An SU(N) antiferromagnet on an open ladder of three rungs

Each site has one of N colours A, B, …, and Pᵢⱼ swaps two sites. Enclose the lowest eigenvalue E₀ of
  (a) H = 2P₁₂ + P₁₃ + P₂₄ + 2P₃₄ + P₃₅ + P₄₆ + 2P₅₆, with N = 3
  (b) H = P₁₂ + P₁₃ + P₂₄ + 2P₃₄ + P₃₅ + P₄₆ + P₅₆, with N = 3
  (c) H = P₁₂ + P₁₃ + P₂₄ + 3P₃₄ + P₃₅ + P₄₆ + P₅₆, with N = 3
  (d) H = 3P₁₂ + P₁₃ + P₂₄ + 3P₃₄ + P₃₅ + P₄₆ + 3P₅₆, with N = 3

(a) Each swap is ±1, so E₀ ≥ −10. A group of sites is classified by Young diagrams of at most N rows, written by their row lengths. The sum of the swaps of a new site with the group equals the content of the new box, its column minus its row (Jucys and Murphy). Too few colours forbid the lowest contents. The swaps of two new sites with a group add up to their two contents minus their own swap, which must be 1 if their boxes share a row and −1 if they share a column. Split H into the left sides of
  P₁₂ + P₁₃ + P₂₄ + P₃₄ ≥ −2: adding 1 and 4 to {2, 3} gives at least 1 − 2 − 1 from (1, 1), −1 + 0 − 1 from (2)
  P₃₄ + P₃₅ + P₄₆ + P₅₆ ≥ −2: adding 3 and 6 to {4, 5} gives at least 1 − 2 − 1 from (1, 1), −1 + 0 − 1 from (2)
  P₁₂ + P₅₆ ≥ −2
The shared terms add up: 1 + 1 = 2 for P₁₂, P₅₆, P₃₄. So E₀ ≥ −6.

For an upper bound, take the antisymmetric states of colours BC on sites 1 and 2; AC on sites 3 and 4; BC on sites 5 and 6. A swap is −1 within a group, and between groups its mean is the chance that the two colours agree. So ⟨H⟩ = 2·(−1) + 1/4 + 1/4 + 2·(−1) + 1/4 + 1/4 + 2·(−1) = −5.

Hence −6 ≤ E₀ ≤ −5, a gap of 12% of the trial energy's depth below the spectrum's mean (at 10/3). Numerically (uncertified) E₀ ≈ −6.0000, so the upper bound has all of the slack.

(b) Each swap is ±1, so E₀ ≥ −8. Split H into the left sides of
  P₁₂ + P₁₃ + P₂₄ + P₃₄ ≥ −2: adding 1 and 4 to {2, 3} gives at least 1 − 2 − 1 from (1, 1), −1 + 0 − 1 from (2)
  P₃₄ + P₃₅ + P₄₆ + P₅₆ ≥ −2: adding 3 and 6 to {4, 5} gives at least 1 − 2 − 1 from (1, 1), −1 + 0 − 1 from (2)
Here 1 + 1 = 2 for P₃₄. So E₀ ≥ −4.

For an upper bound, take the antisymmetric states of colours BC on sites 1 and 2; AC on sites 3 and 4; BC on sites 5 and 6. So ⟨H⟩ = −1 + 1/4 + 1/4 + 2·(−1) + 1/4 + 1/4 − 1 = −3.

Hence −4 ≤ E₀ ≤ −3, a gap of 18% of the trial energy's depth below the spectrum's mean (at 8/3). Numerically E₀ ≈ −4.0000, so the upper bound has all of the slack.

(c) Each swap is ±1, so E₀ ≥ −9. Split H into the left sides of
  P₁₂ + P₁₃ + P₂₄ + P₃₄ ≥ −2: adding 1 and 4 to {2, 3} gives at least 1 − 2 − 1 from (1, 1), −1 + 0 − 1 from (2)
  P₃₄ + P₃₅ + P₄₆ + P₅₆ ≥ −2: adding 3 and 6 to {4, 5} gives at least 1 − 2 − 1 from (1, 1), −1 + 0 − 1 from (2)
  P₃₄ ≥ −1
Here 1 + 1 + 1 = 3 for P₃₄. So E₀ ≥ −5.

For an upper bound, take the antisymmetric states of colours AC on sites 1 and 2; AB on sites 3 and 4; AC on sites 5 and 6. So ⟨H⟩ = −1 + 1/4 + 1/4 + 3·(−1) + 1/4 + 1/4 − 1 = −4.

Hence −5 ≤ E₀ ≤ −4, a gap of 14% of the trial energy's depth below the spectrum's mean (at 3). Numerically E₀ ≈ −5.0000, so the upper bound has all of the slack.

(d) Each swap is ±1, so E₀ ≥ −13. Split H into the left sides of
  P₁₂ + P₁₃ + P₂₄ + P₃₄ ≥ −2: adding 1 and 4 to {2, 3} gives at least 1 − 2 − 1 from (1, 1), −1 + 0 − 1 from (2)
  P₃₄ + P₃₅ + P₄₆ + P₅₆ ≥ −2: adding 3 and 6 to {4, 5} gives at least 1 − 2 − 1 from (1, 1), −1 + 0 − 1 from (2)
  2P₁₂ + P₃₄ + 2P₅₆ ≥ −5
Here 2 + 1 = 3 for P₁₂, P₅₆; 1 + 1 + 1 = 3 for P₃₄. So E₀ ≥ −9.

For an upper bound, take the antisymmetric states of colours BC on sites 1 and 2; AC on sites 3 and 4; AB on sites 5 and 6. So ⟨H⟩ = 3·(−1) + 1/4 + 1/4 + 3·(−1) + 1/4 + 1/4 + 3·(−1) = −8.

Hence −9 ≤ E₀ ≤ −8, a gap of 8.1% of the trial energy's depth below the spectrum's mean (at 13/3). Numerically E₀ ≈ −9.0000, so the upper bound has all of the slack.